A few dressed operators in place of all of T1 and T2: two C=N bonds of carbodiimide with its N1–C and C–N3 bonds stretched to 1.60 Å

Carbodiimide (CH₂N₂, SMILES N=C=N, with its heavy atoms numbered from the left), with its N1–C and C–N3 bonds stretched from 1.20 to 1.60 Å. We keep 8 electrons in 8 atom-centred combinations of RHF/6-31G* orbitals, and freeze the other 14. They are 1 = sp(N1→C), 2 = sp(C→N1), 3 = sp(C→N3), 4 = sp(N3→C), 5 = p(N1), 6 = p(C), 7 = p′(C), 8 = p(N3).

H = Σ h_pq E_pq + ½ Σ (pq|rs)(E_pq E_rs − δ_qr E_ps), where E_pq = a_p†a_q + b_p†b_q, and a and b annihilate up and down electrons. Our bounds are for this finite model, defined by these rounded integrals, with h_pq = h_qp, (pq|rs) = (qp|rs) = (rs|pq) and all others zero. Repulsion integrals under 5 were replaced by their mean field. All energies are in millihartree.
h11 = −3049, h22 = −3498, h33 = −3498, h44 = −3049, h55 = −2710, h66 = −3179, h77 = −3179, h88 = −2710, h12 = −338, h13 = 11, h14 = −34, h15 = 3, h16 = −4, h17 = 24, h18 = 4, h23 = −98, h24 = 11, h25 = 3, h26 = −8, h27 = 21, h28 = 14, h34 = −338, h35 = −14, h36 = −21, h37 = 8, h38 = −3, h45 = −4, h46 = −24, h47 = 4, h48 = −3, h56 = −26, h57 = 1, h58 = −1, h67 = 3, h68 = 1, h78 = −26
(11|11) = 862, (11|22) = 470, (11|33) = 294, (11|44) = 197, (11|55) = 664, (11|66) = 340, (11|77) = 364, (11|88) = 184, (22|22) = 797, (22|33) = 539, (22|44) = 294, (22|55) = 375, (22|66) = 589, (22|77) = 580, (22|88) = 257, (33|33) = 797, (33|44) = 470, (33|55) = 257, (33|66) = 580, (33|77) = 589, (33|88) = 375, (44|44) = 862, (44|55) = 184, (44|66) = 364, (44|77) = 340, (44|88) = 664, (55|55) = 669, (55|66) = 297, (55|77) = 316, (55|88) = 174, (66|66) = 586, (66|77) = 525, (66|88) = 316, (77|77) = 586, (77|88) = 297, (88|88) = 669
(12|12) = 12, (13|13) = 5, (15|15) = 52, (23|23) = 15, (24|24) = 5, (26|26) = 82, (27|27) = 70, (34|34) = 12, (36|36) = 70, (37|37) = 82, (48|48) = 52, (56|56) = 5, (67|67) = 29, (78|78) = 5
(11|12) = −14, (11|13) = −30, (11|14) = −8, (11|17) = 10, (11|18) = −5, (11|23) = −16, (11|24) = 21, (11|27) = −19, (11|47) = −6, (11|78) = −21, (22|12) = 17, (22|17) = 5, (22|23) = −24, (22|24) = 37, (22|27) = −9, (22|34) = −6, (22|36) = 6, (22|37) = 8, (22|46) = −5, (22|78) = −20, (33|12) = −6, (33|13) = 37, (33|17) = 5, (33|23) = −24, (33|26) = −8, (33|27) = −6, (33|34) = 17, (33|36) = 9, (33|46) = −5, (33|56) = −20, (44|13) = 21, (44|14) = −8, (44|16) = 6, (44|23) = −16, (44|24) = −30, (44|34) = −14, (44|36) = 19, (44|45) = 5, (44|46) = −10, (44|56) = −21, (55|12) = −18, (55|13) = −20, (55|23) = −8, (55|24) = 14, (55|27) = −15, (55|47) = −5, (55|56) = −6, (55|78) = −18, (66|13) = 13, (66|24) = 13, (66|26) = 7, (66|27) = −12, (66|36) = 19, (66|56) = −9, (66|78) = −9, (77|13) = 13, (77|24) = 13, (77|27) = −19, (77|36) = 12, (77|37) = −7, (77|56) = −9, (77|78) = −9, (88|13) = 14, (88|16) = 5, (88|23) = −8, (88|24) = −20, (88|34) = −18, (88|36) = 15, (88|56) = −18, (88|78) = −6
(12|56) = 5, (15|26) = 14, (25|26) = 7, (26|35) = −5, (26|36) = 43, (26|67) = −5, (27|28) = −7, (27|37) = 43, (28|37) = −5, (34|78) = 5, (35|36) = −7, (37|38) = 7, (37|48) = 14, (37|67) = 5

Can we bound the energy E of the lowest singlet to within 2 with a few well-chosen sums of cubic operators? The variational 2-RDM (two-electron reduced density matrix) lower bound, or bootstrap, is a semidefinite program. Its unknowns are the one- and two-body moments (expectation values), and it minimizes ⟨H⟩ under conditions that the true state meets. The moments that it finds, the minimizer, need not be those of any state. They can be taken real, and averaged over spin rotations. We start with the sum rules ⟨N⟩ = 8, ⟨E_pq N⟩ = 8⟨E_pq⟩ and ⟨S²⟩ = 0, and with ⟨O†O⟩ ≥ 0 for every O that removes two electrons (the P condition), adds two (Q) or moves one (G). The three-index conditions T1 and T2 are large, so we impose them only on a few chosen operators, such as eigenvectors of their matrices at the current minimizer. Each can give a separate inequality, or a row of a small matrix, which covers their combinations too. At each step we try further conditions, shortlist them by their results, and from that list keep the cheapest that meets the target, or else the cheapest that gains at least two thirds as much as the best.

For orbital 1, say, α1 = a1†a1, β1 = b1†b1, α1′ = 1 − α1, n1 = E11, q1 = n1 − 1, S1 is its spin, and s1 projects on single occupation. A configuration lists the number of electrons in each orbital. The upper bound comes from a trial state, here the lowest singlet eigenvector, at −15632.69. Its main configurations, with their weights rounded down, are 11111111 15.7%, 11112011 6.2%, 11111102 6.2%, 20111111 5.0%, 11021111 5.0%, 02112011 4.4%. Numbers are computed in floating point unless they are called proved. Proved bounds are rounded outwards. Unproved energies and gains can be off by 1 in their last digit, as we round them so that they add up. Working uses the printed numbers, an expectation value given without working uses the unrounded moments, and a 0 may be a small number rounded.

Step 1. P, Q and G give −15666.38, which leaves a gap of 33.69. We show a few of the moments, rounded, in units of 10⁻³. We mostly pick ones that differ a lot from the trial state's, or that a test below depends on.
moment | meaning | trial state | minimizer
s8 | p(N3) singly occupied | 651 | 665
S5·S7 | spin correlation of p(N1) and p′(C) | −51 | −81
S6·S7 | spin correlation of p(C) and p′(C) | 44 | 75
S6·S8 | spin correlation of p(C) and p(N3) | −51 | −81
E32 | an electron from sp(C→N1) to sp(C→N3) | 184 | 189
E72² | a pair from sp(C→N1) to p′(C) | −11 | −56
E72E82 | electrons from sp(C→N1) to p′(C) and from sp(C→N1) to p(N3) | 10 | 51
Against the trial state, the minimizer changes the terms of H that move no electrons by −44.7. Among the others, it saves most on moving an electron from sp(C→N1) to sp(C→N3) (−4.9), then a pair from sp(C→N1) to p′(C) (−3.1), then a pair from sp(C→N3) to p(C) (−3.1).

Erdahl's T1 condition is ⟨O†O + OO†⟩ ≥ 0 for any sum O of products of three annihilators. The three-body terms cancel. T2 is like T1, but for products of a creator followed by two annihilators.
We count one eigenvector for each spin multiplet, and mark the quartets with a star. T1's lowest eigenvalues are −21, −21, −20, −19, −19, −18, −17, −17, −16, −16. T2's lowest eigenvalues are −31, −30, −30, −29, −29, −28, −27, −26, −26, −25. The lowest eigenvector of T2 begins 0.28 a6†a7b6 − 0.28 a7†b7a6 + 0.20 a6†b6a6 + 0.20 a7†b7a7 + 0.20 b6†b8b7 − 0.20 b7†b6b5. These terms carry 32% of its weight, and on their own give ⟨O†O + OO†⟩ = 61, so the small terms are what makes it negative.

To find the numbered tests, we scan thousands of simple three-index inequalities at the minimizer, and pick a few that it breaks, favouring short ones with a large estimated gain.

(1) This tests the amplitude for moving two electrons from sp(C→N1) to p′(C) and p(N3) with the T1 operators u = a7a8b8, v = a2b2a8 and w = a4b4a7, writing (u,v) for ⟨u†v + vu†⟩.
(u,u) = ⟨α7α8β8 + α7′α8′β8′⟩ = ⟨½ − ½ s8 + ½ q7q8⟩ = 500 − ½(665) + ½(−336) = −0.5, which is already impossible
(v,v) = ⟨α2β2α8 + α2′β2′α8′⟩ = ⟨½ − ½ s2 + ½ q2q8⟩ = 500 − ½(605) + ½(51) = 223
(w,w) = ⟨α4β4α7 + α4′β4′α7′⟩ = ⟨½ − ½ s4 + ½ q4q7⟩ = 500 − ½(612) + ½(121) = 254.5
(u,v) = ⟨−a7†b8†b2a2⟩ = ⟨−½ E72E82⟩ = −½(51) = −25.5
(u,w) = ⟨a8†b8†b4a4⟩ = ⟨½ E84²⟩ = ½(−42) = −21
(v,w) = 0
For O = 10u + v + w, (O,O) = 100(−0.5) + 223 + 254.5 + 20(−25.5) + 20(−21) + 2(0) = −502.5, which is impossible. The trial state gives 407. Mixing in 502.5/909.5 ≈ 55% of the trial state would repair it, so alone it can close at most that much of the gap.

T2′ extends T2 by letting each of its two squares add its own single annihilators, on any of the same orbitals, to O. Three sets in braces give the orbitals for each of O's three factors. Eigenvectors halfway to the trial state are taken at the mean of its moments and the minimizer's.
A condition's cost is its number of Lagrange multipliers: one for an equation or inequality, and r(r + 1)/2 for each spin block with r rows, which makes 6304 for P, Q and G. Its gain is the rise in the bound when we add it and solve again.
To search for good orbitals for a type of condition, we estimate the gains of many choices, solve with up to three of the most promising, and list the best. Other candidates may just take the orbitals of a numbered test. In all we solve with 12 conditions, and list 11.
condition | cost | gain
lowest T1 eigenvector | 1 | 2.09
lowest T2 eigenvector | 1 | 1.20
(1) alone | 1 | 0.26
8 lowest T1 eigenvectors as separate inequalities | 8 | 4.24
8 lowest T2 eigenvectors as separate inequalities | 8 | 5.39
16 lowest T2 eigenvectors as separate inequalities | 16 | 5.51
8 lowest T1 eigenvectors as one matrix | 36 | 4.71
8 lowest T1 eigenvectors halfway to the trial state as one matrix | 36 | 5.87
8 lowest T2 eigenvectors as one matrix | 36 | 5.76
T2 on {6,7}†{5,8}{6,7} | 172 | 0.56
T2′ on the commutators [H, a_p] | 300 | 0.05
We keep the 8 lowest T2 eigenvectors as separate inequalities, and the gap falls to 28.30.

Step 2. The unit is now 10⁻⁴.
moment | meaning | trial state | minimizer
S1·S2 | spin correlation of sp(N1→C) and sp(C→N1) | −4133 | −4311
S3·S4 | spin correlation of sp(C→N3) and sp(N3→C) | −4133 | −4311
S5·S7 | spin correlation of p(N1) and p′(C) | −514 | −696
S6·S8 | spin correlation of p(C) and p(N3) | −514 | −696
E32 | an electron from sp(C→N1) to sp(C→N3) | 1843 | 1905

T1's lowest eigenvalues are −158, −157, −135, −127, −126, −118, −109, −108, −107, −97. T2's lowest eigenvalues are −202, −195, −190, −188, −186, −181, −179, −177, −172, −170. The lowest eigenvector of T2 begins 0.29 b8†b2b1 − 0.29 b5†b4b3 + 0.27 b7†b2b1 − 0.27 b6†b4b3 + 0.18 a7†a2b1 − 0.18 a6†b4a3. These terms carry 38% of its weight, and on their own give ⟨O†O + OO†⟩ = 152.

(2) This tests the amplitude for moving an electron from sp(C→N1) to sp(C→N3) with the T1 operators u = a1a2a4, v = a1a3a4 and w = a1a2a3.
(u,u) = ⟨α1α2α4 + α1′α2′α4′⟩ = ⟨¼ + ¼ q1q2 + ¼ q1q4 + ¼ q2q4 + ⅓ S1·S2 + ⅓ S1·S4 + ⅓ S2·S4⟩ = 55
(v,v) = ⟨α1α3α4 + α1′α3′α4′⟩ = ⟨¼ + ¼ q1q3 + ¼ q1q4 + ¼ q3q4 + ⅓ S1·S3 + ⅓ S1·S4 + ⅓ S3·S4⟩ = 55
(w,w) = ⟨α1α2α3 + α1′α2′α3′⟩ = ⟨¼ + ¼ q1q2 + ¼ q1q3 + ¼ q2q3 + ⅓ S1·S2 + ⅓ S1·S3 + ⅓ S2·S3⟩ = 63
(u,v) = ⟨−a3†a2 + a3†a2α1 + a3†a2α4⟩ = ⟨−⅙ E32 + ⅙ E32q1 + ⅙ E32q4 − ⅙ E12E31 − ⅙ E42E34⟩ = 77
(u,w) = ⟨−a4†a3 + a4†a3α1 + a4†a3α2⟩ = ⟨−⅙ E43 + ⅙ E43q1 + ⅙ E43q2 − ⅙ E13E41 − ⅙ E23E42⟩ = 46
(v,w) = ⟨a4†a2 − a4†a2α1 − a4†a2α3⟩ = ⟨⅙ E42 − ⅙ E42q1 − ⅙ E42q3 + ⅙ E12E41 + ⅙ E32E43⟩ = −11
For O = 2u − 2v − w, (O,O) = 4(55) + 4(55) + 63 − 8(77) − 4(46) + 4(−11) = −341, which is impossible. The trial state gives 255. So alone it can close at most 341/596 ≈ 57% of the gap.

We solve with 11 conditions, and list 10.
condition | cost | gain
lowest T1 eigenvector | 1 | 0.71
(2) alone | 1 | 0.22
8 lowest T1 eigenvectors as separate inequalities | 8 | 1.58
8 lowest T2 eigenvectors as separate inequalities | 8 | 2.10
16 lowest T1 eigenvectors as separate inequalities | 16 | 2.24
8 lowest T1 eigenvectors as one matrix | 36 | 1.78
8 lowest T2 eigenvectors as one matrix | 36 | 2.39
8 lowest T2 eigenvectors halfway to the trial state as one matrix | 36 | 3.20
8 lowest T2 eigenvectors in one matrix with those kept | 136 | 3.25
T2 on {2,3,4,6}†{7,8}{7,8} | 146 | 0.08
We keep the 16 lowest T1 eigenvectors as separate inequalities, and the gap falls to 26.06.

Step 3. The unit is now 10⁻³.
moment | meaning | trial state | minimizer
S1·S8 | spin correlation of sp(N1→C) and p(N3) | 20 | 31
S2·S3 | spin correlation of sp(C→N1) and sp(C→N3) | −16 | −27
S4·S5 | spin correlation of sp(N3→C) and p(N1) | 20 | 31
E32 | an electron from sp(C→N1) to sp(C→N3) | 184 | 189
E62E63 | electrons from sp(C→N1) to p(C) and from sp(C→N3) to p(C) | −14 | −32

T1's lowest eigenvalues are −16, −16, −12, −12, −11, −11, −9.7, −9.1, −9.0, −8.2. T2's lowest eigenvalues are −22, −21, −21, −21, −18, −18, −17, −17, −16, −16.

condition | cost | gain
lowest T1 eigenvector | 1 | 0.36
8 lowest T1 eigenvectors as separate inequalities | 8 | 0.69
8 lowest T2 eigenvectors as separate inequalities | 8 | 0.72
8 lowest T1 eigenvectors as one matrix | 36 | 1.01
8 lowest T2 eigenvectors as one matrix | 36 | 0.81
16 lowest T2 eigenvectors as one matrix | 136 | 1.68
8 lowest T2 eigenvectors in one matrix with those kept | 136 | 1.23
8 lowest T1 eigenvectors in one matrix with those kept | 277 | 2.26
We keep the 16 lowest T2 eigenvectors as one matrix, and the gap falls to 24.38.

Step 4.
moment | meaning | trial state | minimizer
S2·S3 | spin correlation of sp(C→N1) and sp(C→N3) | −16 | −29
S2·S4 | spin correlation of sp(C→N1) and sp(N3→C) | 4 | 15
S5·S8 | spin correlation of p(N1) and p(N3) | 45 | 21
E32 | an electron from sp(C→N1) to sp(C→N3) | 184 | 191
E62E63 | electrons from sp(C→N1) to p(C) and from sp(C→N3) to p(C) | −14 | −32
Against the trial state, the minimizer changes the terms of H that move no electrons by −35.4. Among the others, it saves most on moving an electron from sp(C→N1) to sp(C→N3) (−5.5).

T1's lowest eigenvalues are −13, −12, −11, −10, −9.6, −9.5, −9.0, −8.1, −7.7, −7.5. T2's lowest eigenvalues are −18, −17, −16, −16, −15, −15, −15, −14, −14, −14. The lowest eigenvector of T2 begins 0.19 a6†b5a5 + 0.18 a7†b8a8 − 0.16 a6†b6a6 − 0.16 a7†b7a7 − 0.13 a6†a7b6 + 0.13 a7†b7a6. These terms carry 15% of its weight, and on their own give ⟨O†O + OO†⟩ = 39.

condition | cost | gain
lowest T2 eigenvector | 1 | 0.39
8 lowest T1 eigenvectors as separate inequalities | 8 | 0.84
8 lowest T2 eigenvectors as separate inequalities | 8 | 0.91
8 lowest T1 eigenvectors as one matrix | 36 | 1.35
8 lowest T1 eigenvectors halfway to the trial state as one matrix | 36 | 1.52
8 lowest T2 eigenvectors as one matrix | 36 | 1.06
8 lowest T1 eigenvectors in one matrix with those kept | 277 | 2.71
8 lowest T2 eigenvectors in one matrix with those kept | 528 | 2.26
We keep the 8 lowest T1 eigenvectors in one matrix with those kept, and the gap falls to 21.67.

Step 5.
moment | meaning | trial state | minimizer
S2·S3 | spin correlation of sp(C→N1) and sp(C→N3) | −16 | −32
S3·S4 | spin correlation of sp(C→N3) and sp(N3→C) | −413 | −423
S5·S8 | spin correlation of p(N1) and p(N3) | 45 | 31
E32 | an electron from sp(C→N1) to sp(C→N3) | 184 | 192
E12E31 | electrons from sp(C→N1) to sp(N1→C) and from sp(N1→C) to sp(C→N3) | −108 | −126

T1's lowest eigenvalues are −9.3, −8.7, −7.8, −6.9, −6.9*, −6.6, −6.1, −5.5, −5.4, −5.4. T2's lowest eigenvalues are −14, −13, −13, −13, −13, −12, −12, −12, −11, −11. The lowest eigenvector of T2 begins 0.14 a7†b8a8 − 0.14 a6†b5a5 + 0.13 b8†b4b3 + 0.13 b5†b2b1 − 0.12 a7†b8a4. These terms carry 9% of its weight, and on their own give ⟨O†O + OO†⟩ = 16.

(3) This tests the amplitude for moving an electron from sp(C→N1) to sp(C→N3) with the T1 operators u = a1a3a4, v = a1a2a4 and w = a2a3a4.
(u,u) = ⟨α1α3α4 + α1′α3′α4′⟩ = ⟨¼ + ¼ q1q3 + ¼ q1q4 + ¼ q3q4 + ⅓ S1·S3 + ⅓ S1·S4 + ⅓ S3·S4⟩ = 7
(v,v) = ⟨α1α2α4 + α1′α2′α4′⟩ = ⟨¼ + ¼ q1q2 + ¼ q1q4 + ¼ q2q4 + ⅓ S1·S2 + ⅓ S1·S4 + ⅓ S2·S4⟩ = 7
(w,w) = ⟨α2α3α4 + α2′α3′α4′⟩ = ⟨¼ + ¼ q2q3 + ¼ q2q4 + ¼ q3q4 + ⅓ S2·S3 + ⅓ S2·S4 + ⅓ S3·S4⟩ = 6
(u,v) = ⟨−a3†a2 + a3†a2α1 + a3†a2α4⟩ = ⟨−⅙ E32 + ⅙ E32q1 + ⅙ E32q4 − ⅙ E12E31 − ⅙ E42E34⟩ = 9
(u,w) = ⟨−a2†a1 + a2†a1α3 + a2†a1α4⟩ = ⟨−⅙ E21 + ⅙ E21q3 + ⅙ E21q4 − ⅙ E31E23 − ⅙ E41E24⟩ = 7
(v,w) = ⟨a3†a1 − a3†a1α2 − a3†a1α4⟩ = ⟨⅙ E31 − ⅙ E31q2 − ⅙ E31q4 + ⅙ E21E32 + ⅙ E41E34⟩ = 2
For O = 3u − 2v − 2w, (O,O) = 9(7) + 4(7) + 4(6) − 12(9) − 12(7) + 8(2) = −61, which is impossible. The trial state gives 50. So alone it can close at most 61/111 ≈ 55% of the gap.

condition | cost | gain
(3) alone | 1 | 0.14
8 lowest T1 eigenvectors as separate inequalities | 8 | 1.23
8 lowest T2 eigenvectors as separate inequalities | 8 | 1.86
16 lowest T1 eigenvectors as separate inequalities | 16 | 1.78
8 lowest T1 eigenvectors as one matrix | 29 | 1.34
8 lowest T2 eigenvectors as one matrix | 36 | 2.05
8 lowest T2 eigenvectors halfway to the trial state as one matrix | 36 | 3.06
8 lowest T1 eigenvectors in one matrix with those kept | 468 | 1.87
8 lowest T2 eigenvectors in one matrix with those kept | 528 | 3.12
We keep the 8 lowest T2 eigenvectors halfway to the trial state as one matrix, and the gap falls to 18.61.

Step 6.
moment | meaning | trial state | minimizer
S1·S3 | spin correlation of sp(N1→C) and sp(C→N3) | 4 | 13
S2·S3 | spin correlation of sp(C→N1) and sp(C→N3) | −16 | −31
S5·S8 | spin correlation of p(N1) and p(N3) | 45 | 27
E32 | an electron from sp(C→N1) to sp(C→N3) | 184 | 197
E72E73 | electrons from sp(C→N1) to p′(C) and from sp(C→N3) to p′(C) | −14 | −33

T1's lowest eigenvalues are −8.5, −8.4, −7.9, −7.8, −7.0, −6.7, −6.6, −6.1, −6.0*, −5.4. T2's lowest eigenvalues are −14, −14, −14, −13, −13, −13, −12, −11, −11, −11.

We solve with 10 conditions, and list 9.
condition | cost | gain
8 lowest T1 eigenvectors as separate inequalities | 8 | 0.97
8 lowest T2 eigenvectors as separate inequalities | 8 | 1.17
8 lowest T1 eigenvectors as one matrix | 36 | 1.19
8 lowest T2 eigenvectors as one matrix | 36 | 1.33
16 lowest T1 eigenvectors as one matrix | 88 | 1.77
16 lowest T2 eigenvectors as one matrix | 136 | 1.63
T1 on {1,2}{2,3}{1,4,7} | 218 | 0.19
8 lowest T1 eigenvectors in one matrix with those kept | 497 | 1.63
8 lowest T2 eigenvectors in one matrix with those kept | 820 | 2.42
We keep the 16 lowest T1 eigenvectors as one matrix, and the gap falls to 16.84.

We stop here, at our limit of six steps.

These six additions cost 561, and fall short of the target. Leaving out each addition in turn would lose 0.00, 0.00, 2.20, 4.22, 4.22 and 1.77. For comparison, P, Q and G would leave 14.51 with all of T1 at a cost of 15792, or 2.66 with all of T2′ at a cost of 164856.

For the conditions that we kept, the Lagrange multipliers write H as a constant plus terms with nonnegative expectation values (a sum-of-squares certificate, too long to print). Rounding them and the trial state, checking in exact arithmetic and rounding the result outwards proves −15649.53 ≤ E ≤ −15632.68.
Evaluating the certificate in the trial state shows where the remaining gap is, rounded so as to add up: 0.93 in P, 1.26 in Q, 7.64 in G, 0.03 in step 2's addition, 1.54 in step 3's addition, 2.46 in step 4's addition, 1.52 in step 5's addition and 1.46 in step 6's addition. The other condition has under 0.01.